A particle in a heptomino

· A B ·
· C · ·
D E F G

A to G are unit squares. Bound the lowest eigenvalue λ of the continuum −∇² in the lettered region, with ψ = 0 on its walls. Where is the coarse lower bound's slack?

Bounds are rounded outwards (lower ones down, upper ones up). Gaps come from the printed bounds.

Enlarging the region lowers λ, so the enclosing 4×3 box gives λ ≥ π²(1/16 + 1/9) ≥ 1.713. Rounding it into a disc of the same area 7 also lowers it (Faber–Krahn), so λ ≥ 2.4048²π/7 ≥ 2.595. Along a wall-to-wall chord of length ℓ, the kinetic energy is at least π²/ℓ² per unit probability. Summed over the axis-parallel chords through a point, 1/ℓ² is 1/16 + 1/9 = 25/144 in E; 1/9 + 1/4 = 13/36 in A; 1/16 + 1 = 17/16 in D, F and G; 1/9 + 1 = 10/9 in C; 1/4 + 1 = 5/4 in B. So λ ≥ 25π²/144 ≥ 1.713.

The inscribed 4×1 rectangle DEFG gives λ ≤ 17π²/16 ≤ 10.49. A better trial state mixes the normalized ground states of three rectangles, each extended by zero: u₁ on DEFG (4×1, level 10.49), u₂ on ACE (1×3, level 10.97) and u₃ on AB (2×1, level 12.34). Where they overlap, (∫uᵢuⱼ, ∫∇uᵢ·∇uⱼ) is (0.207, 0.356) for u₁u₂; (0.214, 0.767) for u₂u₃. These are rounded to the safe side, and ψ = 10u₁ + 10u₂ + 3u₃ has ∫ψ² ≥ 263.24 and ∫|∇ψ|² ≤ 2374.28, so λ ≤ 9.020.

Hersch's method gives each shared edge its own number p, and adds p∫ψ² over that edge to the energy on one side and −p∫ψ² on the other, which changes nothing in total. Each square then separates into intervals with these Robin coefficients at their ends (∞ at walls), and λ is at least the lowest square's level. The table gives each interval's two coefficients and its ground state, with rounded constants and coordinates measured within the square, and adds up the exact levels, each rounded down.

square | x ends: ground state | y ends: ground state | level ≥
A | (∞, 1.7): sin(2.22x) | (0, ∞): cos(πy/2) | 4.94 + 2.46 = 7.40
B | (−1.7, ∞): sinh(1.55(1−x)) | (∞, ∞): sin(πy) | −2.42 + 9.86 = 7.44
C | (∞, ∞): sin(πx) | (−1.5, 0): cosh(1.62(1−y)) | 9.86 − 2.64 = 7.22
D | (∞, −1.7): sinh(1.55x) | (∞, ∞): sin(πy) | −2.42 + 9.86 = 7.44
E | (1.7, 1.6): cos(1.60x − 0.82) | (∞, 1.5): sin(2.17y) | 2.56 + 4.72 = 7.28
F | (−1.6, 1.7): sinh(1.60(1−x) + 1.7) | (∞, ∞): sin(πy) | −2.55 + 9.86 = 7.31
G | (−1.7, ∞): sinh(1.55(1−x)) | (∞, ∞): sin(πy) | −2.42 + 9.86 = 7.44

Hence λ ≥ 7.22, set by C. Subdividing tightens this. Each row below uses the optimal p on its grid for the lower bound, and Rayleigh–Ritz with piecewise biquadratic functions for the upper one. Graded parts grow as 1:3:5:… from both ends.

parts per side | numbers p | functions | lower | upper | gap/upper | time
1 | 6 | 13 | 7.30 | 8.21 | 11% | 7 ms
2 equal | 40 | 81 | 7.41 | 8.08 | 8.3% | 10 ms
4 equal | 192 | 385 | 7.67 | 8.00 | 4.1% | 30 ms
8 equal | 832 | 1665 | 7.82 | 7.97 | 1.9% | 90 ms
8 graded | 832 | 1665 | 7.890 | 7.957 | 0.84% | 90 ms
16 graded | 3456 | 6913 | 7.934 | 7.955 | 0.26% | 0.4 s

The certificate's 7.22 closes 86% of the gap between Faber–Krahn's 2.595 and the upper bound 7.955.

With undivided squares, the best p makes all 7 levels equal, and their Lagrange multipliers act as probabilities. On the best trial state the 7 inequalities have a total slack of 7.955 − 7.30 ≈ 0.66. The shares, uncertified, are:

square | multiplier | trial probability | slack
E | 54.8% | 58.2% | 70.8%
C | 21.9% | 19.4% | 8.4%
F | 10.0% | 10.3% | 7.0%
D | 7.8% | 7.5% | 6.3%
A | 4.1% | 3.6% | 6.6%
B | 1.1% | 0.6% | 0.9%
G | 0.3% | 0.4% | <0.1%